A relativistic kinetic energy with a linear-plus-cubic potential in two dimensions

(a) A particle in two dimensions has H = √(p² + M²) + V with M = 0 and V = r³ + r/4 (ħ = c = 1). Enclose its lowest energy E₀.
(b) As in (a), with M = 1.
(c) As in (a), with M = 2.

Bounds are rounded outwards (lower ones down, upper ones up). Gaps and percentages come from the rounded numbers as printed.

(a) As e^(−t|p|) preserves positivity, Barta's |p| ≥ (|p|φ)/φ holds for φ > 0. On the Poisson kernel b(b² + r²)^(−3/2), and on its integral over b, |p| acts as −∂/∂b.

φ = (1/4 + r²)^(−1/2) gives |p| ≥ (1/2)/(1/4 + r²). With U = V + (1/2)/(1/4 + r²),
  (4r² + 1)(U − 7/6) = 4r⁵ + 2r³ − 14r²/3 + r/4 + 5/6 = (r − 2/3)²(4r³ + 16r²/3 + 22r/3 + 85/192) + (3971/1728)(r − 10/19)² ≥ 0
so E₀ ≥ 7/6 > 1.166.

φ = (1 + r²)^(−3/2) gives |p| ≥ (2 − r²)/(1 + r²). With U = V + (2 − r²)/(1 + r²),
  (r² + 1)(U − 3/2) = r⁵ + 5r³/4 − 5r²/2 + r/4 + 1/2 = (r − 3/4)²(r³ + 40r²/27 + 76r/27 + 8/9) + r⁴/54 + 41r³/432 ≥ 0
so E₀ ≥ 3/2 = 1.5.

Upper bound. The state ψ = e^(−a²r²/2) has ⟨H⟩ = √π·a/2 + 3√π/(4a³) + √π/(8a). That is least near a = 1.50, and a = 3/2 gives E₀ ≤ 3√π/4 + 2√π/9 + √π/12 = 19√π/18 < 1.871.

So 1.500 ≤ E₀ ≤ 1.871, a gap of 20% of the height above M + min V (1.87). Numerically (uncertified) E₀ ≈ 1.8697. On the same scale the lower bounds 1.166 and 1.500 miss it by 38% and 20%, and the upper by under 0.1%.

(b) By Cauchy–Schwarz, √(p² + M²) ≥ k|p| + M√(1 − k²) for 0 ≤ k ≤ 1.

φ = (1/4 + r²)^(−1/2) gives |p| ≥ (1/2)/(1/4 + r²). With k = 3/5 and U = V + (3/5)((1/2)/(1/4 + r²)),
  (4r² + 1)(U − 4/5) = 4r⁵ + 2r³ − 16r²/5 + r/4 + 2/5 = r(r − 1/2)²(4r² + 4r + 5) + (4/5)(r − 5/8)² + 7/80 ≥ 0
so E₀ ≥ 4/5 + 4/5 = 8/5 = 1.6.

φ = (1 + r²)^(−3/2) gives |p| ≥ (2 − r²)/(1 + r²). With k = 4/5 and U = V + (4/5)((2 − r²)/(1 + r²)),
  (r² + 1)(U − 13/10) = r⁵ + 5r³/4 − 21r²/10 + r/4 + 3/10 = (r − 2/3)²(r³ + 4r²/3 + 31r/12 + 27/40) + 83r²/1080 + r/540 ≥ 0
so E₀ ≥ 13/10 + 3/5 = 19/10 = 1.9.

Upper bound. The state ψ = e^(−a²r²/2) has ⟨H⟩ ≤ √(a² + 1) + 3√π/(4a³) + √π/(8a), by concavity of the root. That is least near a = 1.52, and a = 3/2 gives E₀ ≤ √13/2 + 2√π/9 + √π/12 = 11√π/36 + √13/2 < 2.35.

So 1.90 ≤ E₀ ≤ 2.35, a gap of 36% of the height above M + min V (1.25). Numerically (uncertified) E₀ ≈ 2.252. On the same scale the lower bounds 1.60 and 1.90 miss it by 52% and 28%, and the upper by 7.8%.

(c) φ = (1/4 + r²)^(−1/2) gives |p| ≥ (1/2)/(1/4 + r²). With k = 5/13 and U = V + (5/13)((1/2)/(1/4 + r²)),
  (4r² + 1)(U − 3/5) = 4r⁵ + 2r³ − 12r²/5 + r/4 + 11/65 = (r − 1/2)²(4r³ + 4r² + 5r + 3/10) + (13/10)(r − 7/26)² ≥ 0
so E₀ ≥ 3/5 + 24/13 = 159/65 > 2.446.

φ = (1 + r²)^(−3/2) gives |p| ≥ (2 − r²)/(1 + r²). With k = 3/5 and U = V + (3/5)((2 − r²)/(1 + r²)),
  (r² + 1)(U − 16/15) = r⁵ + 5r³/4 − 5r²/3 + r/4 + 2/15 = (r − 3/5)²(r³ + 6r²/5 + 233r/100 + 74/375) + (1/2)(r − 44/125)² + 16/46875 ≥ 0
so E₀ ≥ 16/15 + 8/5 = 8/3 > 2.666.

Upper bound. The state ψ = e^(−a²r²/2) has ⟨H⟩ ≤ √(a² + 4) + 3√π/(4a³) + √π/(8a), by concavity of the root. That is least near a = 1.64, and a = 5/3 gives E₀ ≤ √61/3 + 81√π/500 + 3√π/40 < 3.024.

So 2.666 ≤ E₀ ≤ 3.024, a gap of 37% of the height above M + min V (0.979). Numerically (uncertified) E₀ ≈ 2.9785. On the same scale the lower bounds 2.446 and 2.666 miss it by 54% and 32%, and the upper by 4.6%.